A one-dimensional mixture of two Bose gases and one Fermi gas with contact repulsion

Spinless particles fill an infinite line, with ħ = 1, total density 1 and pair potentials λc δ(x − x′). We bound the ground-state energy per particle, E, at λ = 0.05, 0.2, 0.5 and 10.

Species | Density | Mass | c with A | c with B | c with C
A (boson) | 0.2 | 1 | 6 | 3 | 1
B (boson) | 0.5 | 1 | 3 | 5 | 3
C (fermion) | 0.3 | 1 | 1 | 3 | –

Bounds on E and e(γ) are rounded outwards (lower ones down, upper ones up). Gaps come from the printed numbers.

A Lieb–Liniger gas of density n, inverse mass μ and coupling g has the energy density μn³e(γ)/2, with γ = g/(μn). Here e rises from γ at weak coupling to π²/3, and is enclosed from its integral equation, at the unrounded γ. The lowest state of any symmetry is bosonic, so this is a lower bound for any set of species that share μ and g. Split H into such pieces, where the μ's of those that hold a species add to at most its 1/mass, and the g's of those that hold a pair to at most its λc. The pieces' energies add to a lower bound. Like fermions never meet, so their coupling counts as ∞.

λ | Piece | n | μ | g | γ | e(γ) ≥ | Energy
0.05 | ABC | 1 | 0.069 | 0.05 | 0.725 | 0.4963 | 0.01712
0.05 | AB | 0.7 | 0.73 | 0.1 | 0.196 | 0.1614 | 0.02021
0.05 | BC | 0.8 | 0.11 | 0.1 | 1.14 | 0.7041 | 0.01983
0.05 | A | 0.2 | 0.201 | 0.15 | 3.73 | 1.527 | 0.00123
0.05 | C | 0.3 | 0.821 | ∞ | ∞ | 3.289 | 0.03645
So E ≥ 0.0948.
0.2 | ABC | 1 | 0.2 | 0.2 | 1.00 | 0.6391 | 0.0639
0.2 | AB | 0.7 | 0.49 | 0.4 | 1.17 | 0.7179 | 0.0603
0.2 | BC | 0.8 | 0.31 | 0.4 | 1.61 | 0.9074 | 0.0720
0.2 | A | 0.2 | 0.31 | 0.6 | 9.68 | 2.287 | 0.0028
0.2 | C | 0.3 | 0.49 | ∞ | ∞ | 3.289 | 0.0218
So E ≥ 0.220.
0.5 | ABC | 1 | 0.26 | 0.5 | 1.92 | 1.023 | 0.1330
0.5 | AB | 0.7 | 0.36 | 1 | 3.97 | 1.577 | 0.0974
0.5 | BC | 0.8 | 0.38 | 1 | 3.29 | 1.425 | 0.1386
0.5 | A | 0.2 | 0.38 | 1.5 | 19.7 | 2.717 | 0.0041
0.5 | C | 0.3 | 0.36 | ∞ | ∞ | 3.289 | 0.0160
So E ≥ 0.389.
10 | ABC | 1 | 0.95 | 10 | 10.5 | 2.3466 | 1.1146
10 | BC | 0.8 | 0.0483 | 20 | 518 | 3.2645 | 0.0404
10 | A | 0.2 | 0.05 | 50 | 5000 | 3.2872 | 0.0007
10 | B | 0.5 | 0.0017 | 20 | 23500 | 3.2884 | 0.0003
10 | C | 0.3 | 0.0017 | ∞ | ∞ | 3.2898 | 0.0001
So E ≥ 1.156. Unused coupling: AB 20.

From above, a group of species shares one Lieb–Liniger wavefunction, with μ averaged over its particles and g over its pairs. Groups that overlap are independent, and add the mean field λc n n′ for each two of their species. Separate domains divide the line; n is then the density inside one, and its energy is weighted by its share.

λ | Group | Domain (share) | n | μ | g | γ | e(γ) ≤ | Energy
0.05 | AB | 1 (1) | 0.7 | 1 | 209/980 | 0.305 | 0.2393 | 0.04104
0.05 | C | 1 (1) | 0.3 | 1 | ∞ | ∞ | 3.290 | 0.04442
Mean field adds 0.02550, so E ≤ 0.1110.
0.2 | AB | 1 (1) | 0.7 | 1 | 209/245 | 1.22 | 0.7419 | 0.1272
0.2 | C | 1 (1) | 0.3 | 1 | ∞ | ∞ | 3.290 | 0.0444
Mean field adds 0.1020, so E ≤ 0.274.
0.5 | AB | 1 (1) | 0.7 | 1 | 209/98 | 3.05 | 1.365 | 0.2341
0.5 | C | 1 (1) | 0.3 | 1 | ∞ | ∞ | 3.290 | 0.0444
Mean field adds 0.2550, so E ≤ 0.534.
10 | AB | 1 (0.69) | 70/69 | 1 | 2090/49 | 42.0 | 2.999 | 1.0803
10 | C | 2 (0.31) | 30/31 | 1 | ∞ | ∞ | 3.290 | 0.4622
So E ≤ 1.543.

Method | λ = 0.05 | λ = 0.2 | λ = 0.5 | λ = 10
E ≥, pieces of one species (0.02 s per λ) | 0.0707 | 0.117 | 0.165 | 0.255
E ≥, pieces of up to two species (0.05 s) | 0.0910 | 0.202 | 0.350 | 0.773
E ≥, pieces of up to three species (0.07 s) | 0.0948 | 0.220 | 0.389 | 1.156
E ≤, all independent | 0.1113 | 0.280 | 0.571 | 8.356
E ≤, one group | 1.6450 | 1.645 | 1.645 | 1.645
E ≤, all apart | 0.2597 | 0.528 | 0.818 | 1.561
E ≤, best grouping | 0.1110 | 0.274 | 0.534 | 1.543
best gap/upper bound | 15% | 20% | 27% | 25%